NH₃ torsion in the hydroxylammonium ion: the A–E splitting

The NH₃ group of the hydroxylammonium ion (SMILES [NH3+]O) turns about its N–O bond. In cm⁻¹, on 2π-periodic functions,

H = −26.9 d²/dφ² + V, V = 370(1 − cos 3φ)/2 − (1 − cos 6φ)/2.

V was fitted to CCSD(T)/def2-TZVPP energies along a relaxed scan, and F = 26.9 comes from the reduced moment of inertia; the rounded numbers define H.

H mixes the waves exp(imφ) only within a class of m modulo 3. Let E_A and E_E be the lowest levels for m ≡ 0 and m ≡ 1, and bound δ = E_E − E_A. All claims are about this model, not about experiment.

Bounds, including derived ones, are rounded outwards (lower ones down, upper ones up). Widths, ratios and the difference of two Ritz values come from the printed numbers.

With c = cos 3φ, V = 184 − 185c + c² ≥ 0. The positive function exp(bc) has local energy Hψ/ψ = V + 242.1(bc − b²(1 − c²)). At b = 0.48 that is 128.2202 − 68.792c + 56.77984c², least at c = 0.606, so by Barta's inequality both levels are at least 107.3.

In plane waves the diagonal is 26.9m² + 184.5, and m is coupled to m ± 3 by −92.5 and to m ± 6 by 0.25. For E_E keep the 3 waves m = −2, 1, 4, whose diagonal entries are 292.1, 211.4, 614.9. The lowest eigenvector of this block is about (0.507, 0.846, 0.164), and gives E_E ≤ 138.00.

Since V ≥ 0 and E_E ≤ 138, on the omitted waves H − E_E is at least the diagonal matrix 26.9m² − 138, which is 534.5 at m = −5, 1180.1 at m = 7, 1583.6 at m = −8 and 2552 at m = 10, and larger beyond. Eliminating them (a Schur complement) therefore takes at most Σₘ H_am H_mb/(26.9m² − 138) from the block, as a matrix in a and b. The corners lose 92.5²/534.5 + 0.25²/1583.6 = 16.008 at m = −2 and 92.5²/1180.1 + 0.25²/2552 = 7.2505 at m = 4; the off-diagonal entries beside them lose −0.0433 and −0.0196, and the diagonal loses 0.000170 at m = 1. With 133.48 subtracted from its diagonal, the lowered block has the positive pivots 142.6, 17.98, 0.14. So E_E ≥ 133.48.

Keeping more waves of least |m| in each class gives:

waves | E_A | E_E | δ | width/final δ | time
1 | [−113, 185] | ≤ 211.5 | no bound | – | 2 ms
3 | [125.72, 127.37] | [133.48, 138.00] | [6.1, 12.3] | 0.72 | 9 ms
5 | [126.0177, 126.0231] | [134.656, 134.681] | [8.632, 8.664] | 0.0037 | 20 ms
7 | [126.018227, 126.018233] | [134.659095, 134.659126] | [8.640862, 8.640899] | 4.3×10⁻⁶ | 30 ms

With 1 wave the omitted floor, 107.6 at |m| = 2, is not above the rounded upper bound 211.5, so E_E has no Schur bound. Barta's bound misses E_A by 19, or 2.2 times δ, and the Schur bound overtakes it with 3 waves. The two levels' brackets separate with 3 waves. The difference of two Ritz values is no bound: with 1 wave it is 27. For the hydroxylammonium ion the splitting is 259.04 to 259.05 GHz, 0.321 of the free rotor's value 26.9 cm⁻¹.

Changing one thing at a time:

change | waves | E_A | δ | lower end/8.640862
ND₃ (F = 23.8) | 7 | [120.86, 120.87] | [6.302, 6.303] | 0.729
NT₃ (F = 22.8) | 7 | [119.02, 119.03] | [5.612, 5.613] | 0.649
cos 6φ term dropped | 7 | [126.45, 126.46] | [8.63005, 8.63010] | 0.999
coefficient 370 lowered to 310 | 7 | [111.52, 111.53] | [11.00, 11.01] | 1.27
coefficient 370 raised to 430 | 7 | [139.14, 139.15] | [6.794, 6.795] | 0.786

Without the term in cos 6φ H is Mathieu's operator with q = 370/242.1 ≈ 1.52829. The deep-well formula 1452.6·√(2/π)·q^(3/4)·exp(−4√q) gives 11.34, which is 1.31 times the certified 8.63005.

Gaps and ratios use the printed bounds unless stated. Intermediate decimals and uncertified values are each rounded from full precision. The final splitting is the row with 7 waves.